Choosing moments to bound the energy of o-divinylbenzene in the Hubbard model

The molecule is C₁₀H₁₀, with the SMILES C=Cc1ccccc1C=C. Its 10 carbons, numbered in that order, have one π orbital each, and the 10 bonds are 1–2–…–10 and 3–8. The Hamiltonian is H = −Σ tᵢⱼhᵢⱼ + U Σ nᵢ↑nᵢ↓, where hᵢⱼ = Σσ (c†ᵢσ cⱼσ + h.c.) hops along a bond. The hopping tᵢⱼ is 1.1 on 1–2 and 9–10, 0.9 on 2–3 and 8–9, and 1 on the other bonds, with U = 6.

E₀ is the lowest energy of this finite lattice model with 10 π electrons. Which of eight families of constraints raise a lower bound on it most cheaply?

Bounds are rounded outwards (lower ones down, upper ones up). Unless stated otherwise, gaps and percentages come from the printed numbers.

The Hückel levels are ±2.210, ±1.420, ±1.417, ±0.849 and ±0.641, so 10 free electrons close a shell below a gap of 1.282, at a total of −13.07. With the interaction, the best determinant found, which breaks spin symmetry with |n↑ − n↓| up to 0.93, gives E₀ ≤ −3.24752, and a Lanczos vector of spin 0 over 63,504 determinants gives E₀ ≤ −4.41865. Their difference, 1.17113, serves as the correlation energy.

A ground state makes the matrix ⟨A†B⟩ positive semidefinite for A, B in any list of operators, and has ⟨A†(Σnᵢ − 10)⟩ = 0, so the least ⟨H⟩ under these conditions is a lower bound. The first list has 1, cᵢσ, nᵢ, nᵢ↑nᵢ↓, cᵢ↑cᵢ↓, the spins Sᵢ and their adjoints. Averaging over spin rotations, particle–hole conjugation and the symmetry (1↔10, 2↔9, 3↔8, 4↔7, 5↔6) leaves 120 unknown moments, and the bound is −13.07391, which up to rounding is no better than dropping the interaction. No state has the optimal moments found. They make atom 2 empty, single and double with probabilities p₀ = 0.000, p₁ = 1.000 and p₂ = 0.000, for which Cauchy–Schwarz limits √(⟨h₁₂⟩² + ⟨h₂₃⟩²) to √(8p₁)(√p₀ + √p₂) = 0.00, yet they have √(1.856² + 0.732²) = 2.00.

At atom 3 the equations of motion are
  [c₃↑, H] = −0.9c₂↑ − c₄↑ − c₈↑ + 6n₃↓c₃↑,
  [n₃↓c₃↑, H] = 6n₃↓c₃↑ − 0.9(n₃↓c₂↑ − S⁻₃c₂↓ + c†₂↓c₃↑c₃↓) − (n₃↓c₄↑ − S⁻₃c₄↓ + c†₄↓c₃↑c₃↓) − (n₃↓c₈↑ − S⁻₃c₈↓ + c†₈↓c₃↑c₃↓).
They suggest some of these eight candidates, each taken together with adjoints, spin-rotated images and i ↔ j:
- Hubbard operators: nᵢ↓cᵢ↑ on the 10 atoms
- bond hops: c†ᵢσ cⱼσ′ on the 10 bonds
- spin-dressed electrons: Sᶻᵢcⱼ↑ + S⁻ᵢcⱼ↓ on the 10 bonds
- charge-dressed electrons: nᵢcⱼ↑ on the 10 bonds
- exchange operators: Sᵢ·Sⱼ on the 10 bonds
- spin twists: Sᵢ×Sⱼ on the 10 bonds
- distant spin dressings: Sᶻᵢcₖ↑ + S⁻ᵢcₖ↓ on the 12 pairs i, k two bonds apart
- three-site density matrices: ρ ⪰ 0 on the 12 connected triples

Each round tries every candidate left. The table gives the share of the remaining gap that it closes, and in brackets the moments that it adds. Of those that close at least 2% and a third of the round's largest share, the best per added moment is kept. A row ends when its family is kept. We stop after six rounds. Figures for sets whose bounds aren't printed use unrounded values.

candidate | round 1 | round 2 | round 3 | round 4 | round 5 | round 6
Hubbard operators | 90% (35)
bond hops | 87% (134) | 3% (134) | 17% (128) | 7% (162) | 1% (150) | 2% (138)
spin-dressed electrons | 0% (89) | 54% (123)
charge-dressed electrons | 76% (89) | 21% (123) | 4% (189) | 5% (189) | 3% (255) | 13% (225)
exchange operators | 0% (65) | 0% (65) | 0% (65) | <0.1% (59) | <0.1% (59) | 0% (47)
spin twists | 0% (25) | 0% (25) | 29% (25)
distant spin dressings | 0% (115) | 20% (163) | 49% (259) | 31% (259)
three-site density matrices | 88% (222) | 36% (204) | 38% (174) | 13% (168) | 5% (156)

round | added | moments | largest block | seconds for the kept set | E₀ ≥ | gap/correlation energy
1 | Hubbard operators | 155 | 10 | 0.04 | −5.30952 | 76%
2 | spin-dressed electrons | 278 | 20 | 0.05 | −4.82528 | 35%
3 | spin twists | 303 | 20 | 0.05 | −4.70649 | 25%
4 | distant spin dressings | 562 | 32 | 0.1 | −4.61868 | 17%
5 | three-site density matrices | 718 | 32 | 0.6 | −4.60857 | 16%
6 | charge-dressed electrons | 943 | 42 | 0.9 | −4.58395 | 14%

The spin-dressed electrons work together with the Hubbard operators: they raise the bound by under 0.001 in round 1, but by 0.48424 in round 2. Once the Hubbard operators are in, the gain from three-site density matrices falls from 7.646 to 0.322. Leaving one family out of the final set multiplies its gap by 3.1 (Hubbard operators), 1.98 (spin-dressed electrons), 1.04 (spin twists), 1.36 (distant spin dressings), 1.17 (three-site density matrices) and 1.15 (charge-dressed electrons).

Here are some uncertified moments of the optima found, beside the symmetry-averaged trial state's. Spin correlations are left out where the energy needn't fix them yet.

moment | round 1 | round 2 | round 6 | trial state
⟨n₁↑n₁↓⟩ | 0.043 | 0.046 | 0.048 | 0.049
⟨n₂↑n₂↓⟩ | 0.063 | 0.062 | 0.062 | 0.060
⟨n₃↑n₃↓⟩ | 0.072 | 0.074 | 0.076 | 0.074
⟨n₄↑n₄↓⟩ | 0.059 | 0.062 | 0.064 | 0.064
⟨n₅↑n₅↓⟩ | 0.061 | 0.062 | 0.064 | 0.064
⟨h₁₂⟩ | 1.097 | 1.097 | 1.126 | 1.146
⟨h₂₃⟩ | 0.711 | 0.581 | 0.484 | 0.424
⟨h₃₄⟩ | 0.850 | 0.835 | 0.832 | 0.806
⟨h₃₈⟩ | 0.788 | 0.788 | 0.806 | 0.784
⟨h₄₅⟩ | 0.909 | 0.867 | 0.853 | 0.826
⟨S₁·S₂⟩ | – | −0.603 | −0.616 | −0.634
⟨S₂·S₃⟩ | – | −0.277 | −0.150 | −0.119
⟨S₃·S₄⟩ | – | −0.427 | −0.368 | −0.365
⟨S₃·S₈⟩ | – | −0.390 | −0.333 | −0.341

The mean occupations per one-electron orbital, each rounded on its own, are:

level | round 1 | round 2 | round 6 | trial state
−2.210 | 1.827 | 1.761 | 1.724 | 1.723
−1.420 | 1.688 | 1.648 | 1.638 | 1.611
−1.417 | 1.687 | 1.651 | 1.643 | 1.614
−0.849 | 1.492 | 1.515 | 1.533 | 1.510
−0.641 | 1.393 | 1.452 | 1.486 | 1.477
0.641 | 0.607 | 0.548 | 0.514 | 0.523
0.849 | 0.508 | 0.485 | 0.467 | 0.490
1.417 | 0.313 | 0.349 | 0.357 | 0.386
1.420 | 0.313 | 0.352 | 0.362 | 0.389
2.210 | 0.173 | 0.239 | 0.277 | 0.277

With the multipliers checked in interval arithmetic, the families kept give −4.58395 ≤ E₀ ≤ −4.41865. For other values of U, here is the bracket with the first list and Hubbard operators, and the share of it that one more family closes.

U | 1 | 2 | 4 | 8 | 16
E₀ ≤ | −10.765 | −8.838 | −6.061 | −3.434 | −1.785
E₀ ≥ | −10.856 | −9.145 | −6.793 | −4.315 | −2.397
bond hops | 0% | 1% | 3% | 3% | 2%
spin-dressed electrons | 58% | 59% | 55% | 55% | 59%
charge-dressed electrons | 31% | 27% | 22% | 21% | 17%
exchange operators | 0% | 0% | 0% | 0% | 0%
spin twists | 0% | 0% | 0% | 0% | 0%
distant spin dressings | 27% | 26% | 23% | 18% | 10%
three-site density matrices | 20% | 26% | 31% | 41% | 52%